Two coupled potential curves

(a) A particle on the line with two internal states has H = −d²/dx² + [[V₁, C], [C, V₂]] (ħ²/2m = 1), with V₁ = 4x² + x, V₂ = 9x² − 4x and C = 2x. Enclose its lowest energy E₀.
(b) As in (a), with V₁ = 4x² + 2x.
(c) As in (a), with V₁ = 4x² + 4x.

Bounds are rounded outwards (lower ones down, upper ones up). Gaps and percentages come from the rounded numbers as printed.

(a) Each channel obeys −d²/dx² ≥ W′ − W² with a W of its own. So with Uᵢ = Vᵢ + Wᵢ′ − Wᵢ², H ≥ E if U₁ > E and (U₁ − E)(U₂ − E) ≥ C² everywhere.

Take W₁ = W₂ = 4x/3 − 1/3, and E = 1/3. Then
  U₁ − E = 20x²/9 + 17x/9 + 8/9 = (20/9)(x + 17/40)² + 39/80
  U₂ − E = 65x²/9 − 28x/9 + 8/9
  (U₁ − E)(U₂ − E) − C² = 1300x⁴/81 + 545x³/81 − 40x²/27 − 88x/81 + 64/81 = (x − 1/4)²[(1300/81)(x + 239/520)² + 859/624] + (1/8)(x + 3/2)² + 27/128
so E₀ ≥ 1/3 > 0.33.

Take W₁ = 3x/2 and W₂ = 2x − 1/2, and E = 1. Then
  U₁ − E = 7x²/4 + x + 1/2 = (1/2)(x + 1)² + 5x²/4
  U₂ − E = 5x² − 2x + 3/4
  (U₁ − E)(U₂ − E) − C² = 35x⁴/4 + 3x³/2 − 35x²/16 − x/4 + 3/8 = (35/4)(x² + 3x/35 − 1/6)² + 1117x²/1680 + 19/144
so E₀ ≥ 1.

Upper bound. Put exp(−a(x − bᵢ)²/2) in channel i, with overlap exp(−a(b₁ − b₂)²/4). For a = 2, b₁ = 0 and b₂ = 1/2, the channels' energies are 1 + 1 = 2 and 1 + 9/4 + 1/4 = 7/2, and their coupling is e^(−1/8)/2. So E₀ ≤ 11/4 − √((3/4)² + e^(−1/4)/4) < 1.88.

So 1.00 ≤ E₀ ≤ 1.88, a gap of 36% of the height above the lower adiabatic curve's minimum (2.43). Numerically (uncertified) E₀ ≈ 1.768. On the same scale the lower bounds 0.33 and 1.00 miss it by 59% and 32%, and the upper by 4.6%.

(b) Take W₁ = W₂ = 3x/2, and E = 1/2. Then
  U₁ − E = 7x²/4 + 2x + 1 = (x + 1)² + 3x²/4
  U₂ − E = 27x²/4 − 4x + 1
  (U₁ − E)(U₂ − E) − C² = 189x⁴/16 + 13x³/2 − 7x²/2 − 2x + 1 = (x + 2/3)²[(189/16)(x − 74/189)² + 103/378] + (3/2)(x − 2/9)²
so E₀ ≥ 1/2 = 0.5.

Take W₁ = 3x/2 + 1/2 and W₂ = 5x/2 − 1/2, and E = 7/8. Then
  U₁ − E = 7x²/4 + x/2 + 3/8 = (7/4)(x + 1/7)² + 19/56
  U₂ − E = 11x²/4 − 3x/2 + 11/8
  (U₁ − E)(U₂ − E) − C² = 77x⁴/16 − 5x³/4 − 21x²/16 + x/8 + 33/64 = (77/16)(x² − 10x/77 − 1/6)² + (1/220)(x − 55/6)² + 173x²/840
so E₀ ≥ 7/8 > 0.87.

For a = 2, b₁ = −1/4 and b₂ = 0, the channels' energies are 1 + 1 − 1/4 = 7/4 and 1 + 9/4 = 13/4, and their coupling is −e^(−1/32)/4. So E₀ ≤ 5/2 − √((3/4)² + e^(−1/16)/16) < 1.72.

So 0.87 ≤ E₀ ≤ 1.72, a gap of 38% of the height above the lower adiabatic curve's minimum (2.23). Numerically (uncertified) E₀ ≈ 1.610. On the same scale the lower bounds 0.50 and 0.87 miss it by 50% and 33%, and the upper by 4.9%.

(c) Take W₁ = W₂ = 3x/2 + 1/2, and E = −1/3. Then
  U₁ − E = 7x²/4 + 5x/2 + 19/12 = (7/4)(x + 5/7)² + 29/42
  U₂ − E = 27x²/4 − 11x/2 + 19/12
  (U₁ − E)(U₂ − E) − C² = 189x⁴/16 + 29x³/4 − 103x²/24 − 19x/4 + 361/144 = (189/16)(x² + 58x/189 − 1/3)² + (49/43)(x − 43/42)² + 10820x²/8127
so E₀ ≥ −1/3 > −0.34.

Take W₁ = 7x/4 + 1 and W₂ = 7x/4 − 1/2, and E = 2/5. Then
  U₁ − E = 15x²/16 + x/2 + 7/20 = (15/16)(x + 4/15)² + 17/60
  U₂ − E = 95x²/16 − 9x/4 + 11/10
  (U₁ − E)(U₂ − E) − C² = 1425x⁴/256 + 55x³/64 − 129x²/64 − 19x/80 + 77/200 = (x − 2/5)²[(1425/256)(x + 136/285)² + 6097/80256] + (1/4224)(x − 134/5)²
so E₀ ≥ 2/5 = 0.4.

For a = 2, b₁ = −1/2 and b₂ = −1/2, the channels' energies are 1 + 1 − 1 = 1 and 1 + 9/4 + 17/4 = 15/2, and their coupling is −1. So E₀ ≤ 17/4 − √((13/4)² + 1) = 17/4 − √185/4 < 0.85.

So 0.40 ≤ E₀ ≤ 0.85, a gap of 22% of the height above the lower adiabatic curve's minimum (2.02). Numerically (uncertified) E₀ ≈ 0.836. On the same scale the lower bounds −0.34 and 0.40 miss it by 58% and 22%, and the upper by 0.69%.